Barta's bound for the XY model on a 17-site fragment of the honeycomb lattice

For 17 spins 1/2, H = Σ (SᵢˣSⱼˣ + SᵢʸSⱼʸ) over 17 bonds: 1–2, 2–3, 3–4, 4–6, 5–8, 6–7, 6–9, 7–10, 8–9, 8–11, 9–12, 10–13, 12–13, 12–14, 14–15, 15–17, 16–17. Bound the lowest energy E with total Sᶻ = 1/2, and the step from E to the lowest energy with Sᶻ = 3/2.

Bounds are rounded outwards (lower ones down, upper ones up) unless marked “about”, and the stars' minima are rounded down. Errors and the step's range come from the printed bounds.

Rotating the sublattice {1,3,6,8,10,12,15,16} by π about z (Marshall) makes every exchange element −1/2, so E ≥ min Hψ/ψ for any ψ > 0 on the 24,310 configurations with 8 spins down. If a counts antiparallel bonds, ψ = 1 has Hψ/ψ = −0.5a. As a is at most 17 and averages 17×2×8×9/(17×16) = 9, −8.5 ≤ E ≤ −4.500.

Take ψ = tᵃ with t = 1.18. Exchanging an antiparallel bond's spins adds −½t^(the change in a) to the diagonal energy. The worst configuration at each a:
a | configurations | down spins of the worst | Hψ/ψ
17 | 1 | {1,3,6,8,10,12,15,16} | −½(2t⁻¹ + 8t⁻² + 4t⁻³ + 3t⁻⁴) ≥ −5.712
16 | 7 | {2,4,7,8,9,13,14,17} | −½(2 + 2t⁻¹ + 8t⁻² + 4t⁻³) ≥ −5.938
15 | 49 | {2,4,7,8,9,13,15,16} | −½(4 + 3t⁻¹ + 6t⁻² + 2t⁻³) ≥ −6.035
14 | 206 | {1,3,7,8,9,13,15,16} | −½(6 + 4t⁻¹ + 4t⁻²) ≥ −6.132
13 | 691 | {2,3,7,8,9,13,15,16} | −½(t² + t + 5 + 3t⁻¹ + 3t⁻²) ≥ −6.135
12 | 1694 | {2,3,7,8,9,10,14,17} | −½(2t² + 2t + 4 + 2t⁻¹ + 2t⁻²) ≥ −6.139
11 | 2931 | {2,3,7,8,9,10,14,16} | −½(2t² + 3t + 5 + t⁻¹) ≥ −6.087
10 | 4214 | {2,3,7,8,9,10,15,17} | −½(4t² + 3t + 3) ≥ −6.055
9 | 4703 | {1,4,5,6,7,12,14,16} | −½(5t² + 3t + 1) ≥ −5.751
8 | 4178 | {2,3,5,7,8,10,14,15} | −½(2t³ + 4t² + t + 1) ≥ −5.518
7 | 3007 | {1,2,6,7,9,12,14,16} | −½(t⁴ + 2t³ + 3t² + t) ≥ −5.292
6 | 1692 | {1,2,6,7,9,12,14,15} | −½(t⁴ + 2t³ + 3t²) ≥ −4.702
5 | 697 | {2,3,4,5,8,10,11,13} | −½(t⁴ + 2t³ + t² + t) ≥ −3.899
4 | 196 | {1,2,5,7,8,10,11,13} | −½(t⁴ + 2t³ + t²) ≥ −3.309
3 | 41 | {1…6,8,9} | −½(t⁴ + t³ + t²) ≥ −2.488
2 | 3 | {1,2,3,4,6,7,10,13} | −½(t⁴ + t³) ≥ −1.791
So E ≥ −6.139. Raising t worsens the row a = 12, and lowering it a = 13. Numerically, those values of a hold 23% and 18% of the true state's weight.

For comparison, a star of d bonds with Sᶻ = m has its lowest level at −Δ/4 − ½√((d+1)²/4 + (Δ² − 1)m²) if |m| ≤ (d − 1)/2, where Δ = 0 is the zz coupling. Its polarized states, at Δd/4, lie higher. H is the sum of the stars of 1, 2 and 3 bonds around {1,3,6,8,10,12,15,16}, with the minima −2/4, −½√(1.5² − 1×0.5²) and −4/4, so E ≥ −2×0.5 − 3×0.708 − 3×1 = −6.124.

The eigenvector certifies −5.35380 ≤ E ≤ −5.35379. Barta's and Rayleigh's bounds, each optimized, with parameters counted after symmetry and errors relative to that upper end:
  tᵃ (1 parameter): −6.137 (15%) and −5.086 (5.0%)
  a factor per bond and site (18 parameters, 0.2 s): −5.825 (8.8%) and −5.182 (3.2%)
  + pairs at distance 2 (30 parameters, 0.4 s): −5.649 (5.5%) and −5.299 (1.0%)
  + all pairs (66 parameters, 4 s): −5.444 (1.7%) and −5.3500 (0.071%)
Rayleigh's best t is about 1.316, and at its unrounded value Barta's bound is about −7.0.

With 7 spins down, such functions give [−5.291, −5.1987]. So by them alone the step lies between −5.291 + 5.35 = 0.059 and −5.1987 + 5.444 = 0.2453. That sector's eigenvector certifies [−5.20206, −5.20205], and the two eigenvectors narrow the difference to [0.15173, 0.15175].